Temple and Schur bounds for Fe₄ as a sulfide-bridged chain

Sites 1, 4 are Fe²⁺ (s = 2); sites 2, 3 are Fe³⁺ (s = 5/2). H = Σ J Sᵢ·Sⱼ over 3 bonds (model values, cm⁻¹):
J = 300 on 2–3
J = 250 on 3–4
J = 220 on 1–2
Bound E(S), the lowest energy of total spin S, and find the ground state's spin.

Bounds are rounded outwards (lower ones down, upper ones up), and the squared elements w and the terms of Schur's sum are rounded up. Errors and differences come from the printed numbers.

With S(…) summing spins, H is H₀ = 300 S(2,4)·S₃ plus V = 220 S₁·S₂ − 50 S₃·S₄. If S(2,4) and S(2,3,4) have spins a and b, H₀ has Kambe's levels ε = −150 a(a+1) + 150 b(b+1) − 1312.5. Piece by piece,
  220 S₁·S₂ ≥ −220×2×(5/2 + 1) = −1540
  −50 S₃·S₄ ≥ −50×(5/2)×2 = −250
So V ≥ −1540 − 250 = −1790.

By Weyl, a sector's nth level is at least its nth ε − 1790; ρ is this bound for n = 2. Its first Kambe state has ⟨H⟩ = η ≥ E, where each bond of V adds J × projection factors × the dot product of the groups it joins. V's squared elements w to other states follow from 6j symbols, and only nonzero ones are listed. Temple gives E ≥ η − Σw/(ρ − η) if η < ρ. The Schur complement gives E ≥ L if L < ρ and Σ w/(ε − 1790 − L) ≤ η − L.

S = 0, 5 multiplets: (a, b) = (9/2, 2) at ε = −4125, (7/2, 2) at −2775, (5/2, 2) at −1725, (3/2, 2) at −975, …
  η = −4125 + 220×(55/54)×(−6) − 50×(4/9)×(−55/4) = −46475/9, between −5163.89 and −5163.88, and ρ = −4565.
  To (7/2, 2) at −2775: w = (220 − 50)²×125/81 < 44599
  Temple: E ≥ −5163.89 − 44599/598.88 ≥ −5238.4.
  Schur: L = −5230.9 works, as 44599/665.9 ≤ 66.98 ≤ 67.01.

S = 1, 13 multiplets: (a, b) = (9/2, 2) at ε = −4125, (7/2, 1) at −3375, (9/2, 3) at −3225, (7/2, 2) at −2775, …
  η = −4125 + 220×(55/54)×(−5) − 50×(4/9)×(−55/4), between −4939.82 and −4939.81, and ρ = −5165.
  To (7/2, 1) at −3375: w = 220²×5/4 = 60500
  To (9/2, 3) at −3225: w = 220²×1375/1458 < 45645
  To (7/2, 2) at −2775: w = (5×220 − 6×50)²×125/2916 < 27435
  To (7/2, 3) at −1875: w = 220²×10/729 < 664
  Temple fails, as η ≥ ρ.
  Schur: L = −5380.2 works, as 60500/215.2 + 45645/365.2 + 27435/815.2 + 664/1715.2 ≤ 281.14 + 124.99 + 33.66 + 0.39 = 440.18 ≤ 440.38.

S = 2, 18 multiplets: (a, b) = (9/2, 2) at ε = −4125, (7/2, 1) at −3375, (9/2, 3) at −3225, (7/2, 2) at −2775, …
  η = −4125 + 220×(55/54)×(−3) − 50×(4/9)×(−55/4) = −13475/3, between −4491.67 and −4491.66, and ρ = −5165.
  To (7/2, 1) at −3375: w = 220²×35/12 < 141167
  To (9/2, 3) at −3225: w = 220²×1375/567 < 117373
  To (7/2, 2) at −2775: w = (220 − 2×50)²×125/324 < 5556
  To (7/2, 3) at −1875: w = 220²×20/567 < 1708
  Temple fails, as η ≥ ρ.
  Schur: L = −5401.2 works, as 141167/236.2 + 117373/386.2 + 5556/836.2 + 1708/1736.2 ≤ 597.66 + 303.92 + 6.65 + 0.99 = 909.22 ≤ 909.53.

S = 3, 20 multiplets: (a, b) = (9/2, 2) at ε = −4125, (7/2, 1) at −3375, (9/2, 3) at −3225, (7/2, 2) at −2775, …
  η = −4125 + 0 − 50×(4/9)×(−55/4) = −34375/9, between −3819.45 and −3819.44, and ρ = −5165.
  To (7/2, 1) at −3375: w = 220²×10/3 < 161334
  To (9/2, 3) at −3225: w = 220²×1375/378 < 176059
  To (7/2, 2) at −2775: w = 50²×125/81 < 3859
  To (7/2, 3) at −1875: w = 220²×10/189 < 2561
  Temple fails, as η ≥ ρ.
  Schur: L = −5333.9 works, as 161334/168.9 + 176059/318.9 + 3859/768.9 + 2561/1668.9 ≤ 955.21 + 552.09 + 5.02 + 1.54 = 1513.86 ≤ 1514.45.

Diagonalization certifies −5189.832 ≤ E(0) ≤ −5189.831. Errors from that upper end, relative to η − E ≈ −5163.88 + 5189.831 = 25.951, with Schur and Ritz keeping the lowest Kambe states exactly:
  Weyl: ≥ −5915 (2794%)
  Temple: ≥ −5238.4 (187%)
  1 state: ≥ −5230.9 (158%), ≤ −5163.88 (100%)
  2 states: ≥ −5190.43 (2.3%), ≤ −5189.15 (2.6%)
  3 states: ≥ −5189.841 (0.039%), ≤ −5189.817 (0.054%)
Second-order perturbation theory, −5163.88 − 44599/1350 ≈ −5196.9, is too low by 27% of η − E.

For other spins Weyl gives E(4) ≥ −5915 from (9/2, 2), E(5) ≥ −5015 from (9/2, 3), E(6) ≥ −3815 from (9/2, 4), and no less for the rest. Schur improves that to E(4) ≥ −5094.3. That leaves S = 0, 1, 2 and 3 open. With every sector diagonalized, E(0) ≤ −5189.831 and any other spin has E ≥ −5055.13, so 0 is lowest, by at least 134.701 cm⁻¹.